A sum of squares for a multi-spin Ising model in a transverse field on a graph of six sites and seven bonds

Each site has a spin ½ with Pauli matrices X, Y, Z, and a string is a product of these. Enclose the lowest eigenvalue E₀ of
  (a) H = −Z₁Z₂Z₃ − 2Z₃Z₄Z₅ − 2X₁ − 3X₂ − 3X₃ − 3X₄ − 3X₅ − X₆
  (b) H = Z₁Z₂Z₃ − 3Z₃Z₄Z₅ − 2X₁ − 2X₂ − 4X₃ − 2X₄ − 5X₅ − 5X₆
  (c) H = −Z₁Z₂Z₃ + 2Z₃Z₄Z₅ − 4X₁ − 4X₂ − 3X₃ − 2X₄ − 2X₅ − 3X₆

Bounds are rounded outwards (lower ones down, upper ones up). Unless stated otherwise, percentages come from the rounded numbers as printed.

(a) Giving each term its own lowest eigenvalue, E₀ ≥ −18. The aim is to write the energy as a constant plus squares A†A, whose means cannot be negative. In A†A, two strings with real coefficients leave a cross term only if they commute, and a relative factor i reverses that. Take
  A₁ = 9 − 2Z₃Z₄Z₅ − 3X₃ − 3X₄ − 3X₅
    A₁² = 112 − 36Z₃Z₄Z₅ − 54X₃ − 54X₄ − 54X₅ + 18X₃X₄ + 18X₃X₅ + 18X₄X₅
  A₂ = 5 − Z₁Z₂Z₃ − 2X₁ − 3X₂
    A₂² = 39 − 10Z₁Z₂Z₃ − 20X₁ − 30X₂ + 12X₁X₂
Let W = 5A₁² + 9A₂², and compare it with the energy term by term:
operator | coefficient in W | in 90H
Z₁Z₂Z₃ | 9·(−10) = −90 | −90
Z₃Z₄Z₅ | 5·(−36) = −180 | −180
X₁ | 9·(−20) = −180 | −180
X₂ | 9·(−30) = −270 | −270
X₃ | 5·(−54) = −270 | −270
X₄ | 5·(−54) = −270 | −270
X₅ | 5·(−54) = −270 | −270
X₆ | 0 | −90
X₃X₄ | 5·18 = 90 | 0
X₃X₅ | 5·18 = 90 | 0
X₄X₅ | 5·18 = 90 | 0
X₁X₂ | 9·12 = 108 | 0
1 | 5·112 + 9·39 = 911 | 0
So 90H = W − 911 − 90X₆ − 90X₃X₄ − 90X₃X₅ − 90X₄X₅ − 108X₁X₂. As ⟨W⟩ ≥ 0 and no string's mean exceeds 1 in size, E₀ ≥ (−911 − 90 − 90 − 90 − 90 − 108)/90 = −1379/90 ≥ −15.3223.

For an upper bound, start from the state with X₁ = X₂ = X₃ = X₄ = X₅ = X₆ = 1. With c = cos θ and s = sin θ, U = exp(iθG/2) has U†PU = cP + i·sPG if P anticommutes with G. Apply U for
  G = Z₃Y₄Z₅, c₁ = 40/41, s₁ = 9/41
Only products of the fixed strings have nonzero means in the starting state, so ⟨Z₁Z₂Z₃⟩ = 0, ⟨Z₃Z₄Z₅⟩ = s₁ = 9/41, ⟨X₁⟩ = ⟨X₂⟩ = ⟨X₆⟩ = 1, ⟨X₃⟩ = ⟨X₄⟩ = ⟨X₅⟩ = c₁ = 40/41. This gives ⟨H⟩ = −2·(9/41) − 2 − 3 − 3·(40/41) − 3·(40/41) − 3·(40/41) − 1 = −624/41 ≤ −15.2195.

Hence −15.3223 ≤ E₀ ≤ −15.2195, a gap of 0.68% of the trial energy's depth below the spectrum's mean (at 0). Numerically (uncertified) E₀ ≈ −15.2827, so the upper bound has 61% of the slack. Of the unrounded lower bound's slack in the ground state, in shares rounded to add up, the squares in turn hold 24%, 36%, and the leftover terms 40%.

(b) Term by term, E₀ ≥ −24. H is unchanged by the site permutation (1 2). Average the ground state over the group that this generates, and write ≃ between operators that then have equal means. Then H ≃ Z₁Z₂Z₃ − 3Z₃Z₄Z₅ − 4X₁ − 4X₃ − 2X₄ − 5X₅ − 5X₆. Take
  A₁ = 4 + Z₁Z₂Z₃ − 4X₁
    A₁² = 33 + 8Z₁Z₂Z₃ − 32X₁
  A₂ = 12 − 3Z₃Z₄Z₅ − 4X₃ − 2X₄ − 5X₅
    A₂² = 198 − 72Z₃Z₄Z₅ − 96X₃ − 48X₄ − 120X₅ + 16X₃X₄ + 40X₃X₅ + 20X₄X₅
Let W = 3A₁² + A₂²:
operator | in W | in 24H
Z₁Z₂Z₃ | 3·8 = 24 | 24
Z₃Z₄Z₅ | −72 | −72
X₁ | 3·(−32) = −96 | −96
X₃ | −96 | −96
X₄ | −48 | −48
X₅ | −120 | −120
X₆ | 0 | −120
X₃X₄ | 16 | 0
X₃X₅ | 40 | 0
X₄X₅ | 20 | 0
1 | 3·33 + 198 = 297 | 0
So 24H ≃ W − 297 − 120X₆ − 16X₃X₄ − 40X₃X₅ − 20X₄X₅. Thus E₀ ≥ (−297 − 120 − 16 − 40 − 20)/24 = −493/24 ≥ −20.5417.

For an upper bound, start from the state with X₁ = X₂ = X₃ = X₄ = X₅ = X₆ = 1. Apply U for
  G = Z₃Y₄Z₅, c₁ = 24/25, s₁ = 7/25
Then ⟨Z₁Z₂Z₃⟩ = 0, ⟨Z₃Z₄Z₅⟩ = s₁ = 7/25, ⟨X₁⟩ = ⟨X₂⟩ = ⟨X₆⟩ = 1, ⟨X₃⟩ = ⟨X₄⟩ = ⟨X₅⟩ = c₁ = 24/25. This gives ⟨H⟩ = −3·(7/25) − 2 − 2 − 4·(24/25) − 2·(24/25) − 5·(24/25) − 5 = −102/5 = −20.4.

Hence −20.5417 ≤ E₀ ≤ −20.4, a gap of 0.69% of the trial energy's depth below the spectrum's mean (at 0). Numerically E₀ ≈ −20.4659, so the lower bound has 53% of the slack. The squares hold 40%, 35%, and the leftover terms 25%.

(c) Term by term, E₀ ≥ −21. Average as before. Then H ≃ −Z₁Z₂Z₃ + 2Z₃Z₄Z₅ − 8X₁ − 3X₃ − 2X₄ − 2X₅ − 3X₆. Take
  A₁ = 8 + 2Z₃Z₄Z₅ − 3X₃ − 2X₄ − 2X₅
    A₁² = 85 + 32Z₃Z₄Z₅ − 48X₃ − 32X₄ − 32X₅ + 12X₃X₄ + 12X₃X₅ + 8X₄X₅
  A₂ = 8 − Z₁Z₂Z₃ − 8X₂
    A₂² = 129 − 16Z₁Z₂Z₃ − 128X₂ ≃ 129 − 16Z₁Z₂Z₃ − 128X₁
Let W = A₁² + A₂²:
operator | in W | in 16H
Z₁Z₂Z₃ | −16 | −16
Z₃Z₄Z₅ | 32 | 32
X₁ | −128 | −128
X₃ | −48 | −48
X₄ | −32 | −32
X₅ | −32 | −32
X₆ | 0 | −48
X₃X₄ | 12 | 0
X₃X₅ | 12 | 0
X₄X₅ | 8 | 0
1 | 85 + 129 = 214 | 0
So 16H ≃ W − 214 − 48X₆ − 12X₃X₄ − 12X₃X₅ − 8X₄X₅. Thus E₀ ≥ (−214 − 48 − 12 − 12 − 8)/16 = −147/8 = −18.375.

For an upper bound, start from the state with X₁ = X₂ = X₃ = X₄ = X₅ = X₆ = 1. Apply U for
  G = Z₃Y₄Z₅, c₁ = 24/25, s₁ = −7/25
Then ⟨Z₁Z₂Z₃⟩ = 0, ⟨Z₃Z₄Z₅⟩ = s₁ = −7/25, ⟨X₁⟩ = ⟨X₂⟩ = ⟨X₆⟩ = 1, ⟨X₃⟩ = ⟨X₄⟩ = ⟨X₅⟩ = c₁ = 24/25. This gives ⟨H⟩ = 2·(−7/25) − 4 − 4 − 3·(24/25) − 2·(24/25) − 2·(24/25) − 3 = −18.28.

Hence −18.375 ≤ E₀ ≤ −18.28, a gap of 0.52% of the trial energy's depth below the spectrum's mean (at 0). Numerically E₀ ≈ −18.3262, so the lower bound has 51% of the slack. The squares hold 78%, 9%, and the leftover terms 13%.